Delsarte–Yudin bounds for 21 axes on ℝP² with the flat-topped repulsion exp(−(r/0.8)⁸)

N = 21 undirected axes in ℝ³ act as classical particles. Two at an angle θ have the distance r = sin θ. The energy E sums exp(−(r/0.8)⁸) over all 210 pairs, and E₀ is its minimum. Particles may coincide.

Bounds are rounded outwards (lower ones down, upper ones up). Gaps and the slack on the trial come from the printed bounds.

Write exp(−(r/0.8)⁸) as f(t), with t = cos²θ. The zonal polynomials of ℝP² are P₁ = (3t − 1)/2, P₂ = (35t² − 30t + 3)/8, P₃ = (231t³ − 315t² + 105t − 5)/16, P₄ = (6435t⁴ − 12012t³ + 6930t² − 1260t + 35)/128, P₅ = (46189t⁵ − 109395t⁴ + 90090t³ − 30030t² + 3465t − 63)/256, … By the addition theorem, each structure factor S_k = 1 + (2/21) Σ_pairs P_k(t) is a sum of squares. For h = Σ c_k P_k,
E = 220.5 c₀ − 10.5 h(1) + Σ_pairs (f − h) + 10.5 Σ_(k≥1) c_k S_k,
so E₀ ≥ 220.5 c₀ − 10.5 h(1) if h ≤ f and c₁, c₂, … ≥ 0. Numerically f = 0.366 + 0.864 P₁ − 0.0526 P₂ − 0.290 P₃ + 0.0728 P₄ + 0.0751 P₅ − 0.0339 P₆ + … The negative P₂ term rules out h = f.

Linear programs find h, and interval arithmetic proves h ≤ f. The dual optimum (uncertified) gives a particle w partners at each contact point t, and its first negative S_k shows the least degree worth trying next.
degree | t (w) with w ≥ 0.01 | f(t) | lower bound | next S_k ≤ −0.002 (k ≤ 30) | seconds
1 | 0.209 (17.7), 1 (2.3) | 0.097, 1 | 42.179 | S₂ = −0.53 | 0.05
2 | 0.2 (17.5), 1 (2.5) | 0.087, 1 | 42.243 | – | 0.03

The best of 300 descents puts the particles on 6 sites, to within r = 0.02: 3 sites holding 4 and 3 sites holding 3. Pairs of sites lie at t = 0.182 (×3), 0.201 (×6), 0.202 (×3), 0.214 (×3). Its S_k start 0.055, 0.14, 9.3, 0.064, 2.9, 7.2. Its verified energy gives 42.243 ≤ E₀ ≤ 42.805. Random positions average 76.94, so the correlation energy (the amount that the upper bound saves) is 34.14. Relative to the correlation energy, the gap is 1.8% at degree 1 and 1.6% at 2.

A short certificate is exactly
h = 0.2388 + 0.761 P₁,
with h ≤ f proved on 10 subintervals. It has h(1) = 0.9998 against f(1) = 1, so E₀ ≥ 42.157. Its slack on the trial is 0.648. From unrounded values, S₁ supplies 68.4% of that. The table shares out the rest, assigning the trial's pairs to the nearest local minimum of f − h.
t | P₁ | f | h | pairs | share of slack
0.209 | −0.187 | 0.0970 | 0.0969 | 183 | 30.8%
1 | 1 | 1.0000 | 0.9998 | 27 | 0.8%

The same h gives E₀ ≥ 0.1194N² − 0.4999N for every N.
N | lower | trial's sites × occupancy | upper
19 | 33.605 | 1×4 + 5×3 | 33.997
20 | 37.762 | 2×4 + 4×3 | 38.349
21 | 42.157 | 3×4 + 3×3 | 42.805
22 | 46.791 | 4×4 + 2×3 | 47.388
23 | 51.664 | 5×4 + 1×3 | 52.080

Must particles come close? If all pairs have r ≥ r₀, h ≤ f is only needed there, and degree 30 gives E ≥ 42.310 for r₀ = 0.02, E ≥ 42.723 for r₀ = 0.05 and E ≥ 44.28 for r₀ = 0.1. The last exceeds the upper bound, so every ground state has a pair with r < 0.1.